The transverse-field Ising model on a 10-site fragment of the simple cubic lattice, at Γ = 2

With Pauli matrices on 10 sites, H = C − Γ Σ Xᵢ and C = Σ J ZᵢZⱼ over 13 bonds:
J = 2 on 1–3, 2–3, 3–4, 3–5, 6–8, 7–8, 8–9, 8–10
J = −1 on 1–6, 2–7, 3–8, 4–9, 5–10
Bound the lowest energy E₀.

Bounds are rounded outwards (lower ones down, upper ones up), and the values g(b) are rounded down before they are summed. Errors come from the printed bounds.

C is least, −21, in 2 configurations, such as {3,8} down. So −21 − 10×2 = −41 ≤ E₀ ≤ −21. Give each site half of its bonds' energy, of size at most ½Σ|J|. Xᵢ anticommutes with that, so E₀ ≥ −8×√(2² + 1.5²) − 2×√(2² + 4.5²) ≥ −29.849.

No off-diagonal element is positive, so E₀ ≥ min Hψ/ψ over configurations, for any ψ > 0 (Barta). Take ψ = r^(C/2) with r = 0.824. If flipping site i raises C by 2bᵢ, then Hψ/ψ = Σ g(bᵢ) with g(b) = −b/2 − 2×0.824ᵇ, which is at least −4.851 at b = 9, −4.016 at 7, −3.26 at 5, −2.619 at 3, −2.148 at 1, −1.928 at −1, −2.075 at −3, −2.765 at −5, −4.255 at −7, −6.921 at −9. The worst configuration at each value of C:
C | configurations | down spins of the worst | Hψ/ψ
−21 | 2 | {3,8} | 2g(9) + 8g(3) ≥ −30.654
−15 | 16 | {1,3,8} | g(9) + g(5) + 6g(3) + g(1) + g(−3) ≥ −28.048
−13 | 8 | {1,3,6,8} | 2g(5) + 6g(3) + 2g(−1) ≥ −26.09
−11 | 2 | {1,2,4,5,8} | 2g(7) + 8g(1) ≥ −25.216
−9 | 64 | {1,2,4,5,6,7} | g(9) + 4g(3) + 3g(1) + 2g(−3) ≥ −25.921
−7 | 96 | {1,2,4,6,7} | g(5) + 4g(3) + 2g(1) + 2g(−1) + g(−3) ≥ −23.963
−5 | 76 | {3,6} | g(7) + 3g(3) + 2g(1) + 3g(−1) + g(−5) ≥ −24.718
−3 | 104 | {3} | g(7) + 4g(3) + 4g(−1) + g(−9) ≥ −29.125
−1 | 144 | {1,2,4,6} | g(5) + 2g(3) + 2g(1) + 2g(−1) + 3g(−3) ≥ −22.875
1 | 144 | {2,3,6} | 3g(3) + 2g(1) + 2g(−1) + 2g(−3) + g(−5) ≥ −22.924
3 | 104 | {1,3} | 4g(3) + 3g(−1) + 2g(−3) + g(−9) ≥ −27.331
5 | 76 | {1,2,4} | g(5) + 3g(1) + 2g(−1) + 3g(−3) + g(−7) ≥ −24.04
7 | 96 | {1,2} | 3g(1) + 4g(−1) + 2g(−3) + g(−7) ≥ −22.561
9 | 64 | {1,2,3} | 2g(3) + 3g(−1) + 4g(−3) + g(−9) ≥ −26.243
11 | 2 | {} | 8g(−1) + 2g(−7) ≥ −23.934
13 | 8 | {2…6} | 2g(1) + 6g(−3) + 2g(−5) ≥ −22.276
15 | 16 | {1,2,3,4} | g(3) + g(−1) + 6g(−3) + g(−5) + g(−9) ≥ −26.683
21 | 2 | {1…5} | 8g(−3) + 2g(−9) ≥ −30.442
So Barta's bound is E₀ ≥ −30.654.

The eigenvector certifies −26.65854 ≤ E₀ ≤ −26.65853. It has mean X ≈ 0.56, and weight ≈ 0.40 on the 2 minima of C. Optimized Barta and Rayleigh bounds, with sizes counted after symmetry, and errors from that upper end relative to the 5.65853 that it gains below −21:
  log ψ ∝ C (1 parameter): −30.631 (70%) and −26.043 (11%)
  a weight per bond (3 parameters): −29.564 (51%) and −26.170 (8.6%)
  + ZᵢZⱼ at distance 2 (5 parameters): −27.524 (15%) and −26.505 (2.7%)
  + all ZᵢZⱼ (6 parameters): −27.367 (13%) and −26.547 (2.0%)
  + any function of each bᵢ (11 parameters): −26.851 (3.4%) and −26.626 (0.57%)
Minimizing ⟨H⟩ subject only to ⟨O†O⟩ ≥ 0 needs no enumeration. It gives −27.212 (9.8%; 20 moments) with O spanned by 1 and single Paulis, −27.212 (9.8%; 31 moments) with bond ZZ too and −26.710 (0.91%; 116 moments, 0.1 s) with all bond strings.

The two simple lower bounds at other fields, each retuned:
Γ | anticommutation ≥ | r | Barta ≥ | E₀ ≤
0.25 | −21.18 | 0.63 | −21.51 | −21.09
1 | −23.65 | 0.7502 | −24.53 | −22.43
3 | −37.65 | 0.8652 | −38.18 | −33.71
10 | −102.83 | 0.952 | −102.88 | −100.93